# A lower bound from sets of anticommuting Pauli strings: one C–O π bond and two lone pairs of the molecule O=C1CB=NC1 with its O–C2 bond stretched to 1.55 Å

The molecule C₃H₄BNO (SMILES O=C1CB=NC1, with its heavy atoms numbered from the left), with its O–C2 bond stretched from 1.20 to 1.55 Å. Its heavy atoms lie in the xy plane. We keep 6 electrons in 4 localized RHF/6-31G* orbitals, and freeze the other 36. Filled in the mean field: 1 = s(O), 2 = p(O), 3 = πz(O–C2). Empty: 4 = πz*(O–C2). Only the repulsion integrals that round to at least 30 millihartree in size are kept, and the mean field of the others is included in h.

H = Σ h_pq E_pq + ½ Σ (pq|rs) (E_pq E_rs − δ_qr E_ps), where E_pq = a†_p↑ a_q↑ + a†_p↓ a_q↓. It is defined by these rounded integrals, in units of 10 millihartree, with h_pq = h_qp and (pq|rs) = (qp|rs) = (rs|pq). Any others are zero.
h11 = −431, h22 = −367, h33 = −332, h44 = −214, h34 = −77
(11|11) = 84, (11|22) = 73, (11|33) = 63, (11|44) = 39, (22|22) = 75, (22|33) = 60, (22|44) = 40, (33|33) = 59, (33|44) = 43, (44|44) = 54
(12|12) = 13, (13|13) = 10, (14|14) = 4, (23|23) = 3, (34|34) = 13
(11|34) = 20, (22|34) = 16, (33|34) = 13, (44|34) = −5
(13|14) = 6

Proved bounds are rounded outwards, and the gaps between them come from the printed numbers. Means, estimates and other approximate numbers below are rounded one at a time, so a list of them can miss its exact total in the last digit, and one that shows as zero may just be small. The bounds and gains that are used to compare choices come from unrounded coefficients, so a proof with rounded ones can differ from them. Choices that are combined are tuned again together, so their gains do not simply add.

The aim is to bound the lowest energy E with three up and three down electrons from below, mainly by using which terms of H anticommute.

## Pauli strings

Give each spin orbital a qubit, and write a string as its 4 up qubits, a dot and its 4 down qubits. The Jordan–Wigner mapping turns an occupation into (1 − Z)/2, and a hop a†_p a_q + a†_q a_p into (XZ…ZX + YZ…ZY)/2, running from p to q. With fixed numbers of up and down electrons, exchanging X and Y in a half that has an even number of each, as all of ours do, leaves a string's mean unchanged, and so does exchanging the two halves, in a ground state that is even or odd under reversing all spins. So we may add up the coefficients of such equivalent strings, and later use whichever of them is convenient. Then E is the mean, in that ground state, of
−979.5 + 227.5 ZIII·IIII + 164.5 IZII·IIII + 149.5 IIZI·IIII + 73.5 IIIZ·IIII + 30 ZZII·IIII + 26.5 ZIZI·IIII + 17.5 ZIIZ·IIII + 21 ZIII·ZIII + 36.5 ZIII·IZII + 31.5 ZIII·IIZI + 19.5 ZIII·IIIZ + 28.5 IZZI·IIII + 20 IZIZ·IIII + 18.75 IZII·IZII + 30 IZII·IIZI + 20 IZII·IIIZ + 15 IIZZ·IIII + 14.75 IIZI·IIZI + 21.5 IIZI·IIIZ + 13.5 IIIZ·IIIZ − 80 IIXX·IIII − 14 ZIXX·IIII − 16 IZXX·IIII − 20 IIXX·ZIII − 16 IIXX·IZII − 13 IIXX·IIZI + 5 IIXX·IIIZ + 13 XXII·XXII + 10 XZXI·XZXI + 12 XZXI·XZZX + 4 XZZX·XZZX + 3 IXXI·IXXI + 13 IIXX·IIXX

Each string P has P² = 1, so 1 ± P = (1 ± P)²/2 is a square. Bounding every string by itself gives E ≥ −979.5 − 1198.5 = −2178.

## A trial state

H is small enough to diagonalize numerically, so we use the ground state and its energy to choose a short trial state, allowing up to nine configurations and 36 determinants in all. For an upper bound, mix these configurations, where |22↑↓⟩ means a†_1↑ a†_1↓ a†_2↑ a†_2↓ a†_3↑ a†_4↓ acting on the vacuum, and so on:
φ1 = |2220⟩
φ2 = |2202⟩
φ3 = |22↑↓⟩ − |22↓↑⟩
The determinant |2220⟩ has the energy −2·431 − 2·367 − 2·332 + 84 + 75 + 59 + 4·73 + 4·63 + 4·60 − 2·13 − 2·10 − 2·3 = −1310. By the Slater–Condon rules, the lower triangle of ⟨φi|H + 1310|φj⟩ is
φ1: 0
φ2: 13, 73
φ3: 4, −32, 72
Take ψ = 20 φ1 − 5 φ2 − 3 φ3. Then ⟨ψ|H + 1310|ψ⟩ = −1567 and ⟨ψ|ψ⟩ = 443, so E ≤ −1310 − 1567/443 ≤ −1313.53.

## Using the numbers of electrons

A term c P wastes |c| + c ⟨P⟩, which we work out, like the later slacks and sums of squares, from unrounded means. In ψ, the strings with only Z waste about 654.1, and the others waste 210.4. But the numbers of electrons are fixed, so
M↑ = 2 + ZIII·IIII + IZII·IIII + IIZI·IIII + IIIZ·IIII
is zero. So we can add ½ (M B + B M) for any B, which is the product M B without the pairs of strings that anticommute. Each string in B adds its coefficient to all its products with a single Z, so it can reduce several of them at once. We can also subtract a product (1 ± P)(1 ± P′) of commuting strings, which is a square, and wastes little if one factor nearly vanishes in ψ. We let B have a constant, each single Z and each hop with a nonzero (pq|rr), and allow every product in which P and P′ are single Z, or are ZZ that share a Z. We expect good multiples to cancel the strings whose signs are wrong for ψ, and to leave large ones with the right sign, as the next step will need those. To find the multiples, we don't use ψ, but look ahead, and tune them for a high bound together with sets of anticommuting strings of any size, with a small penalty on the products. We keep those multiples throughout, though others may suit single strings or pairs better. With multiples that were tuned numerically, together with anticommuting sets, adding
M↑ (−86 − 15.75 ZIII·IIII − 17.75 IZII·IIII − 10.75 IIZI·IIII − 1.75 IIIZ·IIII − 18.5 IIII·ZIII − 18.5 IIII·IZII − 14.75 IIII·IIZI − 1.5 IIII·IIIZ + 20 IIXX·IIII + 20 IIII·IIXX)
and subtracting
2.5(1 + ZIII·IIII)(1 + IIII·ZIII) + 0.25(1 + IZII·IIII)(1 + IIII·IZII) + 9.75(1 − IIIZ·IIII)(1 − IIII·IIIZ) + 0.5(1 − ZIII·IZII)(1 − ZIII·IIIZ) + 2.25(1 + IIZZ·IIII)(1 + IIZI·IIIZ)
leaves the constant −1212.75 and these strings.

| string | coefficient | mean in ψ |
| --- | --- | --- |
| ZIII·IIII | 68 | −1.00 |
| IZII·IIII | 5.5 | −1.00 |
| IIZI·IIII | 12.5 | −0.85 |
| IIIZ·IIII | 0.5 | 0.85 |
| ZZII·IIII | −3.5 | 1.00 |
| ZIII·IIZI | −1.75 | 0.85 |
| IZII·IIZI | −3.25 | 0.85 |
| IIZZ·IIII | 0.25 | −1.00 |
| IIZI·IIIZ | 3 | −0.92 |
| ZIXX·IIII | 6 | 0.20 |
| IZXX·IIII | 4 | 0.20 |
| IIXX·IZII | 4 | 0.20 |
| IIXX·IIZI | 7 | 0.34 |
| IIXX·IIIZ | 25 | −0.34 |
| XXII·XXII | 13 | 0.00 |
| XZXI·XZXI | 10 | 0.00 |
| XZXI·XZZX | 12 | 0.00 |
| XZZX·XZZX | 4 | 0.00 |
| IXXI·IXXI | 3 | 0.00 |
| IIXX·IIXX | 13 | −0.41 |

The products waste about 2.2. Now the strings with only Z waste about 3.9 and the others 92.4, and bounding each by itself gives E ≥ −1212.75 − 199.25 = −1412.

## Pairs of anticommuting strings

Two strings anticommute when the number of places at which they have different letters, neither of them I, is odd. If all the strings in A = Σ c P anticommute with each other, their cross terms cancel and A² = Σ c². So for any r ≥ √(Σ c²), r + A ≥ (r + A)²/2r ≥ 0, and the whole set costs r in place of Σ |c|. We take r to be that root, rounded up. A small term x that joins a large term z then adds only about x²/2z. So we expect a string whose mean is small to do best with a partner that is large and already has the right sign. A large string can be divided among several sets, and it is best divided in proportion to the sizes of its partners.

Searching numerically through the 103 inequivalent pairs for the best bound, and then dropping any that add little, gives these.

| set | r | slack in ψ |
| --- | --- | --- |
| 10.4 IIZI·IIII + 10.4 IIXX·IIIZ | 14.71 | 2.38 |
| 6 ZIXX·IIII + 4.2 IIZI·IIXX | 7.33 | 9.97 |
| 4 IZXX·IIII + 2.8 IIZI·IIXX | 4.89 | 6.65 |
| 3 IIZI·IIIZ + 3 IIIZ·IIXX | 4.25 | 0.48 |
| 4 IIXX·IZII + 4 IIIZ·IIXX | 5.66 | 5.12 |
| 19 ZIII·IIII + 10.1 XXII·XXII | 21.52 | 2.52 |
| 5.5 IZII·IIII + 2.9 XXII·XXII | 6.22 | 0.72 |
| 18.8 ZIII·IIII + 10 XZXI·YZYI | 21.3 | 2.50 |
| 22.7 ZIII·IIII + 12 XZXI·YZZY | 25.68 | 2.98 |
| 7.5 ZIII·IIII + 4 XZZX·YZZY | 8.5 | 1.00 |
| −3.5 ZZII·IIII + 3 IXXI·IYYI | 4.61 | 1.11 |
| 7.6 IIXX·IIIZ + 7.6 IIXX·IIXX | 10.75 | 5.05 |
| 2.1 IIZI·IIII + 2.1 IIXX·IIYY | 2.97 | 0.33 |
| −3.25 IZII·IIZI + 3.3 IIXX·IIYY | 4.64 | 0.53 |

That leaves, outside any set,
0.5 IIIZ·IIII − 1.75 ZIII·IIZI + 0.25 IIZZ·IIII
whose sizes add up to 2.5, with a slack of about 1.19 in ψ.
Hence E ≥ −1212.75 − 14.71 − 7.33 − 4.89 − 4.25 − 5.66 − 21.52 − 6.22 − 21.3 − 25.68 − 8.5 − 4.61 − 10.75 − 2.97 − 4.64 − 2.5 = −1358.28.

## Larger sets

The same square shows that the means of anticommuting strings obey the uncertainty relation Σ ⟨P⟩² ≤ 1. The bound above, with its best shares, would be reached if each string had the mean −c/r of its set, or ±1 outside any set. A larger set can help only if those means break the relation. Repeat the numerical search, with sets of any size. Its result includes ten larger sets. The table has the three with the largest r, and for comparison four random sets, cut to their three largest strings. The last column is what each would add alone to the pairs' bound (computed, not proved).

| source | strings | means that reach the bound | their sum of squares | the same sum in ψ | gain |
| --- | --- | --- | --- | --- | --- |
| the search | ZIII·IIII, XXII·XXII, XZXI·YZYI, XZXI·YZZY | −0.88, −0.47, −0.47, −0.47 | 1.44 | 1.00 | 5.6 |
| the search | ZIII·IIII, XXII·XXII, XZXI·YZZY, XZZX·YZZY | −0.88, −0.47, −0.47, −0.47 | 1.44 | 1.00 | 4.3 |
| the search | IIZI·IIII, IIXX·IIIZ, YZYI·XZXI, XZXI·XZZX, IIXX·IIXX | −0.71, −0.71, −0.47, −0.47, −0.71 | 1.94 | 1.00 | 8.5 |
| random | IZII·IIII, XXII·XXII, IXXI·IYYI | −0.88, −0.47, −0.65 | 1.42 | 1.00 | 0.7 |
| random | IIXX·IZII, IIIZ·IIXX, YZYI·YZYI | −0.71, −0.71, −0.47 | 1.22 | 0.16 | 0.7 |
| random | IIZI·IIXX, XZXI·YZZY, IIXX·IIYY | −0.57, −0.47, −0.71 | 1.05 | 0.28 | 0.0 |
| random | XXII·XXII, XZXI·YZYI, XZZX·YZYI | −0.47, −0.47, −0.47 | 0.66 | 0.00 | 0.0 |

In full, that search gives these sets.

| set | r | slack in ψ |
| --- | --- | --- |
| 36.8 ZIII·IIII + 6.5 XXII·XXII + 4.4 XZXI·YZYI + 4.2 XZXI·YZZY | 37.87 | 1.07 |
| 31.2 ZIII·IIII + 5.5 XXII·XXII + 3.7 XZXI·YZZY + 3.6 XZZX·YZZY | 32.1 | 0.90 |
| −3.5 ZZII·IIII + 0.4 XZXI·XZXI + 0.4 XZXI·XZZX + 0.4 XZZX·YZYI + 0.4 XZZX·YZZY | 3.6 | 0.10 |
| 0.9 IIZI·IIIZ + 4 IZXX·IIII + 3.8 IIZI·IIXX + 0.6 YZYI·XZXI + 0.7 IXXI·IXXI | 5.67 | 6.94 |
| 5.5 IZII·IIII + XXII·XXII + 0.7 IXXI·IYYI | 5.64 | 0.14 |
| 0.9 IIZI·IIIZ + 4 IIXX·IZII + 3.8 IIIZ·IIXX + 0.6 YZYI·YZYI + 0.7 IXXI·IYYI | 5.67 | 4.37 |
| 1.2 IIZI·IIIZ + 6 ZIXX·IIII + 5.7 IIIZ·IIXX + 0.9 XZXI·YZYI + 0.9 IYYI·IYYI | 8.46 | 6.65 |
| 9.8 IIZI·IIII + 11.6 IIXX·IIIZ + 2 YZYI·XZXI + 2 XZXI·XZZX + 8.1 IIXX·IIXX | 17.45 | 1.90 |
| −3.25 IZII·IIZI + 3.9 IIIZ·IIXX + 0.6 XZXI·YZYI + 0.7 XZZX·XZXI + 2.7 IIXX·IIXX | 5.83 | 0.65 |
| 2.7 IIZI·IIII + 3.2 IIXX·IIZI + 0.5 XZXI·XZXI + 0.6 YZYI·XZZX + 2.2 IIXX·IIYY | 4.8 | 2.69 |

That leaves, outside any set,
0.5 IIIZ·IIII − 1.75 ZIII·IIZI + 0.25 IIZZ·IIII
whose sizes add up to 2.5, with a slack of about 1.19 in ψ.
Hence E ≥ −1212.75 − 37.87 − 32.1 − 3.6 − 5.67 − 5.64 − 5.67 − 8.46 − 17.45 − 5.83 − 4.8 − 2.5 = −1342.34.

## Result

So −1342.34 ≤ E ≤ −1313.53 is proved for this Hamiltonian. The window is 28.81 wide (about 288 millihartree). Diagonalizing in floating point gives E ≈ −1313.62, which isn't part of the proof.

# The same method for one empty orbital and three lone pairs of the molecule O=C1CB=NC1 with its O–C2 bond stretched to 1.80 Å

The molecule C₃H₄BNO (SMILES O=C1CB=NC1, with its heavy atoms numbered from the left), with its O–C2 bond stretched from 1.20 to 1.80 Å. Its heavy atoms lie in the xy plane. We keep 6 electrons in 4 localized RHF/6-31G* orbitals, and freeze the other 36. Filled in the mean field: 1 = s(O), 2 = p(O), 3 = pz(O). Empty: 4 = pz(C2). Only the repulsion integrals that round to at least 30 millihartree in size are kept, and the mean field of the others is included in h.

H = Σ h_pq E_pq + ½ Σ (pq|rs) (E_pq E_rs − δ_qr E_ps), where E_pq = a†_p↑ a_q↑ + a†_p↓ a_q↓. It is defined by these rounded integrals, in units of 10 millihartree, with h_pq = h_qp and (pq|rs) = (qp|rs) = (rs|pq). Any others are zero.
h11 = −448, h22 = −379, h33 = −365, h44 = −169, h34 = 56
(11|11) = 80, (11|22) = 74, (11|33) = 71, (11|44) = 30, (22|22) = 76, (22|33) = 65, (22|44) = 30, (33|33) = 69, (33|44) = 32, (44|44) = 57
(12|12) = 15, (13|13) = 14, (23|23) = 3, (34|34) = 5
(11|34) = −13, (22|34) = −11, (33|34) = −12, (44|34) = 6
(13|14) = −4

The aim is to bound the lowest energy E with three up and three down electrons from below, mainly by using which terms of H anticommute.

## Pauli strings

Give each spin orbital a qubit, and write a string as its 4 up qubits, a dot and its 4 down qubits. With fixed numbers of up and down electrons, exchanging X and Y in a half that has an even number of each, as all of ours do, leaves a string's mean unchanged, and so does exchanging the two halves, in a ground state that is even or odd under reversing all spins. So we may add up the coefficients of such equivalent strings, and later use whichever of them is convenient. Then E is the mean, in that ground state, of
−1007 + 247.5 ZIII·IIII + 181 IZII·IIII + 173.5 IIZI·IIII + 51 IIIZ·IIII + 29.5 ZZII·IIII + 28.5 ZIZI·IIII + 15 ZIIZ·IIII + 20 ZIII·ZIII + 37 ZIII·IZII + 35.5 ZIII·IIZI + 15 ZIII·IIIZ + 31 IZZI·IIII + 15 IZIZ·IIII + 19 IZII·IZII + 32.5 IZII·IIZI + 15 IZII·IIIZ + 13.5 IIZZ·IIII + 17.25 IIZI·IIZI + 16 IIZI·IIIZ + 14.25 IIIZ·IIIZ + 62 IIXX·IIII + 9 ZIXX·IIII + 11 IZXX·IIII + 13 IIXX·ZIII + 11 IIXX·IZII + 12 IIXX·IIZI − 6 IIXX·IIIZ + 15 XXII·XXII + 14 XZXI·XZXI − 8 XZXI·XZZX + 3 IXXI·IXXI + 5 IIXX·IIXX

Bounding every string by itself gives E ≥ −1007 − 1176 = −2183.

## A trial state

H is small enough to diagonalize numerically, so we use the ground state and its energy to choose a short trial state, allowing up to nine configurations and 36 determinants in all. For an upper bound, mix these configurations, where |2220⟩ means a†_1↑ a†_1↓ a†_2↑ a†_2↓ a†_3↑ a†_3↓ acting on the vacuum, and so on:
φ1 = |2220⟩
φ2 = |2202⟩
The determinant |2220⟩ has the energy −2·448 − 2·379 − 2·365 + 80 + 76 + 69 + 4·74 + 4·71 + 4·65 − 2·15 − 2·14 − 2·3 = −1383. By the Slater–Condon rules, the lower triangle of ⟨φi|H + 1383|φj⟩ is
φ1: 0
φ2: 5, 110
Take ψ = 20 φ1 − φ2. Then ⟨ψ|H + 1383|ψ⟩ = −90 and ⟨ψ|ψ⟩ = 401, so E ≤ −1383 − 90/401 ≤ −1383.22.

## Using the numbers of electrons

A term c P wastes |c| + c ⟨P⟩, which we work out, like the later slacks and sums of squares, from unrounded means. In ψ, the strings with only Z waste about 631.3, and the others waste 168.5. But the numbers of electrons are fixed, so
M↑ = 2 + ZIII·IIII + IZII·IIII + IIZI·IIII + IIIZ·IIII
is zero. So we can add ½ (M B + B M) for any B, which is the product M B without the pairs of strings that anticommute. With multiples that were tuned numerically, together with anticommuting sets, adding
M↑ (−98.75 − 13.5 ZIII·IIII − 16 IZII·IIII − 15 IIZI·IIII + 1.5 IIIZ·IIII − 19.25 IIII·ZIII − 19 IIII·IZII − 16.25 IIII·IIZI + 4.25 IIII·IIIZ − 16.25 IIXX·IIII − 13 IIII·IIXX)
and subtracting
0.75(1 + ZIII·IIII)(1 + IIII·ZIII) + 2.5(1 + IIZI·IIII)(1 + IIII·IIZI) + 18.25(1 − IIIZ·IIII)(1 − IIII·IIIZ) + 0.25(1 + IZIZ·IIII)(1 + IZII·IIIZ)
leaves the constant −1269.25 and these strings.

| string | coefficient | mean in ψ |
| --- | --- | --- |
| ZIII·IIII | 81.75 | −1.00 |
| IZII·IIII | 12.25 | −1.00 |
| IIZI·IIII | 7.25 | −1.00 |
| IIIZ·IIII | 0.25 | 1.00 |
| ZIIZ·IIII | 3 | −1.00 |
| ZIII·IZII | −1.25 | 1.00 |
| IZIZ·IIII | 0.25 | −1.00 |
| IZII·IIZI | −2.75 | 1.00 |
| IIZI·IIZI | −1.5 | 1.00 |
| IIZI·IIIZ | 4 | −1.00 |
| IIXX·IIII | 3.5 | 0.00 |
| ZIXX·IIII | −7.25 | 0.00 |
| IZXX·IIII | −5.25 | 0.00 |
| IIXX·IZII | −2 | 0.00 |
| IIXX·IIZI | −1 | 0.00 |
| IIXX·IIIZ | −19 | 0.00 |
| XXII·XXII | 15 | 0.00 |
| XZXI·XZXI | 14 | 0.00 |
| XZXI·XZZX | −8 | 0.00 |
| IXXI·IXXI | 3 | 0.00 |
| IIXX·IIXX | 5 | −0.10 |

The products waste about 0.2. Now the strings with only Z waste about 0.6 and the others 82.5, and bounding each by itself gives E ≥ −1269.25 − 197.25 = −1466.5.

## Pairs of anticommuting strings

Searching numerically through the 112 inequivalent pairs for the best bound, and then dropping any that add little, gives these.

| set | r | slack in ψ |
| --- | --- | --- |
| 4.65 IIZI·IIII + 3.5 IIXX·IIII | 5.83 | 1.20 |
| 4 IIZI·IIIZ − 4.25 ZIXX·IIII | 5.84 | 1.84 |
| 2.6 IIZI·IIII − 2 IIXX·IZII | 3.29 | 0.70 |
| 3 ZIIZ·IIII − 3.9 IIXX·IIIZ | 4.93 | 1.94 |
| −1.5 IIZI·IIZI − 1.9 IIIZ·IIXX | 2.43 | 0.93 |
| −5.25 IZXX·IIII − 6.8 IIIZ·IIXX | 8.6 | 8.60 |
| −2.75 IZII·IIZI − 3 IIII·ZIXX | 4.07 | 1.33 |
| 30.1 ZIII·IIII + 12.8 XXII·XXII | 32.71 | 2.61 |
| 5.2 IZII·IIII + 2.2 XXII·XXII | 5.65 | 0.45 |
| 32.85 ZIII·IIII + 14 XZXI·YZYI | 35.71 | 2.86 |
| 18.8 ZIII·IIII − 8 XZXI·YZZY | 20.44 | 1.64 |
| 7.05 IZII·IIII + 3 IXXI·IYYI | 7.67 | 0.62 |
| −6.4 IIXX·IIIZ + 5 IIXX·IIXX | 8.13 | 7.63 |

That leaves, outside any set,
0.25 IIIZ·IIII − 1.25 ZIII·IZII + 0.25 IZIZ·IIII − IIXX·IIZI
whose sizes add up to 2.75, with a slack of about 1.50 in ψ.
Hence E ≥ −1269.25 − 5.83 − 5.84 − 3.29 − 4.93 − 2.43 − 8.6 − 4.07 − 32.71 − 5.65 − 35.71 − 20.44 − 7.67 − 8.13 − 2.75 = −1417.3.

## Larger sets

Repeat the numerical search, with sets of any size. Its result includes eight larger sets. The table has the three with the largest r, and for comparison four random sets, cut to their three largest strings. The last column is what each would add alone to the pairs' bound (computed, not proved).

| source | strings | means that reach the bound | their sum of squares | the same sum in ψ | gain |
| --- | --- | --- | --- | --- | --- |
| the search | ZIII·IIII, XXII·XXII, XZXI·YZYI, XZXI·YZZY | −0.92, −0.39, −0.39, 0.39 | 1.31 | 1.00 | 4.9 |
| the search | IZII·IIII, XXII·XXII, IXXI·IYYI | −0.92, −0.39, −0.39 | 1.15 | 1.00 | 0.8 |
| the search | IIZI·IIII, IIXX·IIIZ, YZYI·XZXI, XZXI·XZZX, IIXX·IIXX | −0.80, 0.79, −0.39, 0.39, −0.61 | 1.94 | 1.00 | 3.3 |
| random | IIZI·IIII, IIXX·IIIZ, YZYI·XZXI | −0.80, 0.79, −0.39 | 1.41 | 0.99 | 0.6 |
| random | IIZI·IIII, XZXI·XZXI, YZYI·XZZX | −0.80, −0.39, 0.39 | 0.94 | 0.99 | 0.0 |
| random | XXII·XXII, XZXI·YZYI, XZZX·YZYI | −0.39, −0.39, 0.39 | 0.46 | 0.00 | 0.0 |
| random | XXII·XXII, YZYI·XZXI, YZYI·XZZX | −0.39, −0.39, 0.39 | 0.46 | 0.00 | 0.0 |

In full, that search gives these sets.

| set | r | slack in ψ |
| --- | --- | --- |
| 81.75 ZIII·IIII + 12.6 XXII·XXII + 10 XZXI·YZYI − 6.1 XZXI·YZZY | 83.55 | 1.80 |
| −1.5 IIZI·IIZI + 3.5 IIXX·IIII − 2.5 IIIZ·IIXX − 0.3 YZYI·XZZX − 0.3 XZZX·XZXI | 4.58 | 3.08 |
| −2.75 IZII·IIZI − 2 IZII·IIXX + 0.5 XXII·XXII + 0.4 XZXI·YZYI − 0.3 XZZX·YZYI | 3.48 | 0.74 |
| 12.25 IZII·IIII + 1.9 XXII·XXII + 1.3 IXXI·IYYI | 12.47 | 0.22 |
| 1.7 IIZI·IIIZ − 5.25 IZXX·IIII − 3.7 IIIZ·IIXX + 0.8 YZYI·YZYI + 0.7 IXXI·IYYI | 6.73 | 5.03 |
| 2.3 IIZI·IIIZ − 7.25 ZIXX·IIII − 5.1 IIIZ·IIXX + 1.1 XZXI·YZYI + IYYI·IYYI | 9.28 | 6.98 |
| 7.25 IIZI·IIII − 5.5 IIXX·IIIZ + 1.2 YZYI·XZXI − 0.7 XZXI·XZZX + 3.5 IIXX·IIXX | 9.85 | 2.29 |
| 3 ZIIZ·IIII − 2.2 IIXX·IIIZ + 0.5 YZYI·XZXI − 0.3 XZXI·XZZX + 1.5 IIXX·IIXX | 4.06 | 0.93 |

That leaves, outside any set,
0.25 IIIZ·IIII − 1.25 ZIII·IZII + 0.25 IZIZ·IIII − IIXX·IIZI
whose sizes add up to 2.75, with a slack of about 1.50 in ψ.
Hence E ≥ −1269.25 − 83.55 − 4.58 − 3.48 − 12.47 − 6.73 − 9.28 − 9.85 − 4.06 − 2.75 = −1406.

## Result

So −1406.00 ≤ E ≤ −1383.22 is proved for this Hamiltonian. The window is 22.78 wide (about 228 millihartree). Diagonalizing in floating point gives E ≈ −1383.28, which isn't part of the proof.

# The same method for one empty orbital and three lone pairs of the molecule O=C1CB=NC1 with its O–C2 bond stretched to 2.10 Å

The molecule C₃H₄BNO (SMILES O=C1CB=NC1, with its heavy atoms numbered from the left), with its O–C2 bond stretched from 1.20 to 2.10 Å. Its heavy atoms lie in the xy plane. We keep 6 electrons in 4 localized RHF/6-31G* orbitals, and freeze the other 36. Filled in the mean field: 1 = s(O), 2 = p(O), 3 = pz(O). Empty: 4 = pz(C2). Only the repulsion integrals that round to at least 30 millihartree in size are kept, and the mean field of the others is included in h.

H = Σ h_pq E_pq + ½ Σ (pq|rs) (E_pq E_rs − δ_qr E_ps), where E_pq = a†_p↑ a_q↑ + a†_p↓ a_q↓. It is defined by these rounded integrals, in units of 10 millihartree, with h_pq = h_qp and (pq|rs) = (qp|rs) = (rs|pq). Any others are zero.
h11 = −462, h22 = −393, h33 = −391, h44 = −134, h34 = 29
(11|11) = 80, (11|22) = 76, (11|33) = 75, (11|44) = 24, (22|22) = 78, (22|33) = 69, (22|44) = 24, (33|33) = 77, (33|44) = 25, (44|44) = 60
(12|12) = 15, (13|13) = 15, (23|23) = 4
(11|34) = −6, (22|34) = −5, (33|34) = −6, (44|34) = 3

The aim is to bound the lowest energy E with three up and three down electrons from below, mainly by using which terms of H anticommute.

## Pauli strings

Give each spin orbital a qubit, and write a string as its 4 up qubits, a dot and its 4 down qubits. With fixed numbers of up and down electrons, exchanging X and Y in a half that has an even number of each, as all of ours do, leaves a string's mean unchanged, and so does exchanging the two halves, in a ground state that is even or odd under reversing all spins. So we may add up the coefficients of such equivalent strings, and later use whichever of them is convenient. Then E is the mean, in that ground state, of
−1030.25 + 262 ZIII·IIII + 194.5 IZII·IIII + 193 IIZI·IIII + 31 IIIZ·IIII + 30.5 ZZII·IIII + 30 ZIZI·IIII + 12 ZIIZ·IIII + 20 ZIII·ZIII + 38 ZIII·IZII + 37.5 ZIII·IIZI + 12 ZIII·IIIZ + 32.5 IZZI·IIII + 12 IZIZ·IIII + 19.5 IZII·IZII + 34.5 IZII·IIZI + 12 IZII·IIIZ + 12.5 IIZZ·IIII + 19.25 IIZI·IIZI + 12.5 IIZI·IIIZ + 15 IIIZ·IIIZ + 33 IIXX·IIII + 6 ZIXX·IIII + 5 IZXX·IIII + 6 IIXX·ZIII + 5 IIXX·IZII + 6 IIXX·IIZI − 3 IIXX·IIIZ + 15 XXII·XXII + 15 XZXI·XZXI + 4 IXXI·IXXI

Bounding every string by itself gives E ≥ −1030.25 − 1128.25 = −2158.5.

## A trial state

H is small enough to diagonalize numerically, so we use the ground state and its energy to choose a short trial state, allowing up to nine configurations and 36 determinants in all. For an upper bound, mix these configurations, where |22↑↓⟩ means a†_1↑ a†_1↓ a†_2↑ a†_2↓ a†_3↑ a†_4↓ acting on the vacuum, and so on:
φ1 = |2220⟩
φ2 = |22↑↓⟩ − |22↓↑⟩
The determinant |2220⟩ has the energy −2·462 − 2·393 − 2·391 + 80 + 78 + 77 + 4·76 + 4·75 + 4·69 − 2·15 − 2·15 − 2·4 = −1445. By the Slater–Condon rules, the lower triangle of ⟨φi|H + 1445|φj⟩ is
φ1: 0
φ2: 2, 64
Take ψ = 20 φ1 − φ2. Then ⟨ψ|H + 1445|ψ⟩ = −16 and ⟨ψ|ψ⟩ = 402, so E ≤ −1445 − 16/402 ≤ −1445.03.

## Using the numbers of electrons

A term c P wastes |c| + c ⟨P⟩, which we work out, like the later slacks and sums of squares, from unrounded means. In ψ, the strings with only Z waste about 615.7, and the others waste 97.8. But the numbers of electrons are fixed, so
M↑ = 2 + ZIII·IIII + IZII·IIII + IIZI·IIII + IIIZ·IIII
is zero. So we can add ½ (M B + B M) for any B, which is the product M B without the pairs of strings that anticommute. With multiples that were tuned numerically, together with anticommuting sets, adding
M↑ (−96.75 − 14.25 ZIII·IIII − 16.25 IZII·IIII − 16.25 IIZI·IIII + 4.25 IIIZ·IIII − 19 IIII·ZIII − 19 IIII·IZII − 19.25 IIII·IIZI + 7 IIII·IIIZ − 7.5 IIXX·IIII − 6 IIII·IIXX)
and subtracting
(1 + ZIII·IIII)(1 + IIII·ZIII) + 0.5(1 + IZII·IIII)(1 + IIII·IZII) + 21.75(1 − IIIZ·IIII)(1 − IIII·IIIZ) + 0.25(1 + IIZZ·IIII)(1 + IIZI·IIIZ)
leaves the constant −1289.75 and these strings.

| string | coefficient | mean in ψ |
| --- | --- | --- |
| ZIII·IIII | 96.75 | −1.00 |
| IZII·IIII | 26.25 | −1.00 |
| IIZI·IIII | 25.25 | −1.00 |
| IIIZ·IIII | 0.25 | 1.00 |
| ZIZI·IIII | −0.5 | 1.00 |
| ZIIZ·IIII | 2 | −1.00 |
| ZIII·IIZI | −0.75 | 1.00 |
| IZII·IIZI | −3.75 | 1.00 |
| IIZZ·IIII | 0.25 | −1.00 |
| IIXX·IIII | 6 | −0.10 |
| ZIXX·IIII | −1.5 | 0.10 |
| IZXX·IIII | −2.5 | 0.10 |
| IIXX·IZII | −1 | 0.10 |
| IIXX·IIIZ | −9 | −0.10 |
| XXII·XXII | 15 | 0.00 |
| XZXI·XZXI | 15 | 0.00 |
| IXXI·IXXI | 4 | 0.00 |

The products waste about 0.0. Now the strings with only Z waste about 0.7 and the others 53.8, and bounding each by itself gives E ≥ −1289.75 − 209.75 = −1499.5.

## Pairs of anticommuting strings

Searching numerically through the 66 inequivalent pairs for the best bound, and then dropping any that add little, gives these.

| set | r | slack in ψ |
| --- | --- | --- |
| 9.35 IIZI·IIII + 6 IIXX·IIII | 11.11 | 1.21 |
| 2.3 IIZI·IIII − 1.5 ZIXX·IIII | 2.75 | 0.31 |
| 3.9 IIZI·IIII − 2.5 IZXX·IIII | 4.64 | 0.51 |
| 1.5 IIZI·IIII − IIXX·IZII | 1.81 | 0.22 |
| 8.2 IIZI·IIII − 5.3 IIXX·IIIZ | 9.77 | 2.14 |
| 2 ZIIZ·IIII − 1.3 IIXX·IIIZ | 2.39 | 0.53 |
| −3.75 IZII·IIZI − 2.4 IIIZ·IIXX | 4.46 | 0.97 |
| 48.4 ZIII·IIII + 15 XXII·XXII | 50.68 | 2.28 |
| 48.35 ZIII·IIII + 15 XZXI·YZYI | 50.63 | 2.28 |
| 26.25 IZII·IIII + 4 IXXI·IYYI | 26.56 | 0.31 |

That leaves, outside any set,
0.25 IIIZ·IIII − 0.5 ZIZI·IIII − 0.75 ZIII·IIZI + 0.25 IIZZ·IIII
whose sizes add up to 1.75, with a slack of about 0.50 in ψ.
Hence E ≥ −1289.75 − 11.11 − 2.75 − 4.64 − 1.81 − 9.77 − 2.39 − 4.46 − 50.68 − 50.63 − 26.56 − 1.75 = −1456.3.

## Larger sets

Repeat the numerical search, with sets of any size. Its result includes seven larger sets. The table has the three with the largest r, and for comparison four random sets, cut to their three largest strings. The last column is what each would add alone to the pairs' bound (computed, not proved).

| source | strings | means that reach the bound | their sum of squares | the same sum in ψ | gain |
| --- | --- | --- | --- | --- | --- |
| the search | ZIII·IIII, XXII·XXII, XZXI·YZYI | −0.96, −0.30, −0.30 | 1.09 | 1.00 | 2.2 |
| the search | IZII·IIII, XXII·XXII, IXXI·IYYI | −0.99, −0.30, −0.15 | 1.09 | 1.00 | 0.9 |
| the search | IIZI·IIII, IIXX·IIIZ, YZYI·XZXI, IYYI·IYYI | −0.84, 0.54, −0.30, −0.15 | 1.11 | 1.00 | 0.5 |
| random | ZIZI·IIII, IIXX·IIIZ, IYYI·IXXI | 1.00, 0.54, −0.15 | 1.32 | 1.00 | 0.1 |
| random | IZII·IIZI, XXII·XXII, XZXI·YZYI | 0.84, −0.30, −0.30 | 0.88 | 0.99 | 0.0 |
| random | IZII·IIXX, XXII·XXII, IYYI·IXXI | 0.54, −0.30, −0.15 | 0.40 | 0.01 | 0.0 |
| random | IIII·IZXX, XXII·XXII, IYYI·IXXI | 0.54, −0.30, −0.15 | 0.40 | 0.01 | 0.0 |

In full, that search gives these sets.

| set | r | slack in ψ |
| --- | --- | --- |
| 96.75 ZIII·IIII + 11.1 XXII·XXII + 10.8 XZXI·YZYI | 97.99 | 1.24 |
| 2 ZIIZ·IIII − 1.5 ZIXX·IIII + 0.3 XXII·XXII + 0.3 XZXI·YZYI | 2.54 | 0.40 |
| −1.1 IZII·IIZI − IZII·IIXX + 0.2 XXII·XXII + 0.2 XZXI·YZYI | 1.52 | 0.33 |
| −2.65 IZII·IIZI − 2.5 IIII·IZXX + 0.4 XXII·XXII + 0.4 XZXI·YZYI | 3.69 | 0.80 |
| 26.25 IZII·IIII + 3 XXII·XXII + 1.9 IXXI·IYYI | 26.49 | 0.24 |
| 10.1 IIZI·IIII + 6 IIXX·IIII + 1.3 YZYI·XZXI + 0.8 IYYI·IYYI | 11.85 | 1.20 |
| 15.15 IIZI·IIII − 9 IIXX·IIIZ + 2 YZYI·XZXI + 1.3 IYYI·IYYI | 17.79 | 3.61 |

That leaves, outside any set,
0.25 IIIZ·IIII − 0.5 ZIZI·IIII − 0.75 ZIII·IIZI + 0.25 IIZZ·IIII
whose sizes add up to 1.75, with a slack of about 0.50 in ψ.
Hence E ≥ −1289.75 − 97.99 − 2.54 − 1.52 − 3.69 − 26.49 − 11.85 − 17.79 − 1.75 = −1453.37.

## Result

So −1453.37 ≤ E ≤ −1445.03 is proved for this Hamiltonian. The window is 8.34 wide (about 83 millihartree). Diagonalizing in floating point gives E ≈ −1445.07, which isn't part of the proof.